Ising ring of six spins with a mode that stretches two bonds

With Pauli matrices X, Y, Z, and no cut-off on the quanta, whose energy is the unit,
H = h + a†a + gV(a + a†), g = 1,
h = 0.5(X₁ + X₂ + X₃ + X₄ + X₅ + X₆) + 0.5(Z₁Z₂ + Z₁Z₆ + Z₂Z₃ + Z₃Z₄ + Z₄Z₅ + Z₅Z₆),
V = Z₁Z₂ + Z₄Z₅.
Enclose the lowest energy E.

Bounds are rounded outwards (lower ones down, upper ones up). Gaps come from the printed numbers.

h has the lowest level −3.864. With |A|² = A†A, dropping |a + gV|² leaves h − V² ≥ −7.429, where
V² = 2 + 2Z₁Z₂Z₄Z₅.
The bound ignores the commutators
C = [h, V] = −i(Y₁Z₂ + Z₁Y₂ + Y₄Z₅ + Z₄Y₅),
D = [V, C] = −2(X₁ + X₂ + X₄ + X₅),
C†C = 4 + 2(X₁X₂ + X₄X₅) + 2(Y₁Z₂Y₄Z₅ + Y₁Z₂Z₄Y₅ + Z₁Y₂Y₄Z₅ + Z₁Y₂Z₄Y₅).

Eigenstates have ⟨[H, Va]⟩ = ⟨(C − V)a − gV²⟩ = 0. Adding cg times this and its adjoint turns the square into |a + g(1 − c)V − gcC|², and leaves h − g²[(1 + c²)V² − c(1 − c)D + c²C†C]. Its lowest level, a lower bound on E for any c, is at least −7.401 at c = 0.02, −7.390 at 0.03, −7.378 at 0.05, −7.392 at 0.1 and −7.467 at 0.15 (near the best of eleven values tried, 20 ms in all). For c = 0.05 the operator is
h − 1.0025V² + 0.0475D − 0.0025C†C = −2.015 + 0.405(X₁ + X₂ + X₄ + X₅) + 0.5(X₃ + X₆) − 0.005(X₁X₂ + X₄X₅) + 0.5(Z₁Z₂ + Z₁Z₆ + Z₂Z₃ + Z₃Z₄ + Z₄Z₅ + Z₅Z₆) − 0.005(Y₁Z₂Y₄Z₅ + Y₁Z₂Z₄Y₅ + Z₁Y₂Y₄Z₅ + Z₁Y₂Z₄Y₅) − 2.005Z₁Z₂Z₄Z₅.

The adiabatic bound works with the coordinate q = (a + a†)/2 instead. The zero-point energy of an oscillator of frequency κ gives a†a ≥ (1 − κ²)q² − (1 − κ)/2, and what is left can be minimized at each q. The lowest level of h + 2qV is concave in q, so it lies above its chords, and its slope is at most 4 in size. At q = −2.4, −2, …, 2.4 it is at least −10.947, −9.37, −7.807, −6.269, −4.803, −3.641, −3.864, −5.157, −6.65, −8.196, −9.764, −11.342, −12.927. With κ = 0.05 the worst piece is −3.452 − 3.945q + 0.9975q² − 0.475, at q ≈ 1.977, so E ≥ −7.828. A finer and wider grid gives −7.828 at κ = 0.05, and a coherent state at q = 2 gives E ≤ −7.341.

Ritz gives −5.095 with 1 quantum, −5.890 with 2, −6.758 with 4, −7.291 with 8 and −7.3470269 with 16. From below, E ≥ x if every 64×64 pivot Fₙ = h + n − x − (n + 1)g²VFₙ₊₁⁻¹V is positive, where a completed square shows Fₙ ≥ n/2 for large n. With that and Ritz at 35 quanta, E is in [−7.3470362, −7.3470361] (0.2 s). Relative to the shift from h's level (≈ 3.48) the gaps are 2.4% (square), 0.89% (commutator) and 14% (adiabatic).

uncertified means | h | V² | D | C†C
lowest level at c = 0 | −3.57 | 3.86 | 1.73 | 4.31
at c = 0.05 | −3.51 | 3.91 | 1.30 | 4.26
Ritz state, with ⟨a†a⟩ ≈ 3.9 | −3.44 | 3.95 | 0.93 | 4.42

As g varies, with the lower bounds on the left:
g | square | commutator (c) | adiabatic (κ) | E | coherent state
0.25 | −4.050 | −4.025 (0.15) | −4.271 (0.6) | [−4.006, −4.005] | −3.986
0.5 | −4.656 | −4.594 (0.15) | −4.959 (0.25) | [−4.552, −4.551] | −4.527
0.75 | −5.772 | −5.705 (0.1) | −6.127 (0.1) | [−5.666, −5.665] | −5.654
1 | −7.429 | −7.378 (0.05) | −7.828 (0.05) | [−7.348, −7.347] | −7.341
1.5 | −12.335 | −12.305 (0.03) | −12.785 (0.05) | [−12.289, −12.288] | −12.287
2 | −19.295 | −19.276 (0.02) | −19.766 (0) | [−19.267, −19.266] | −19.265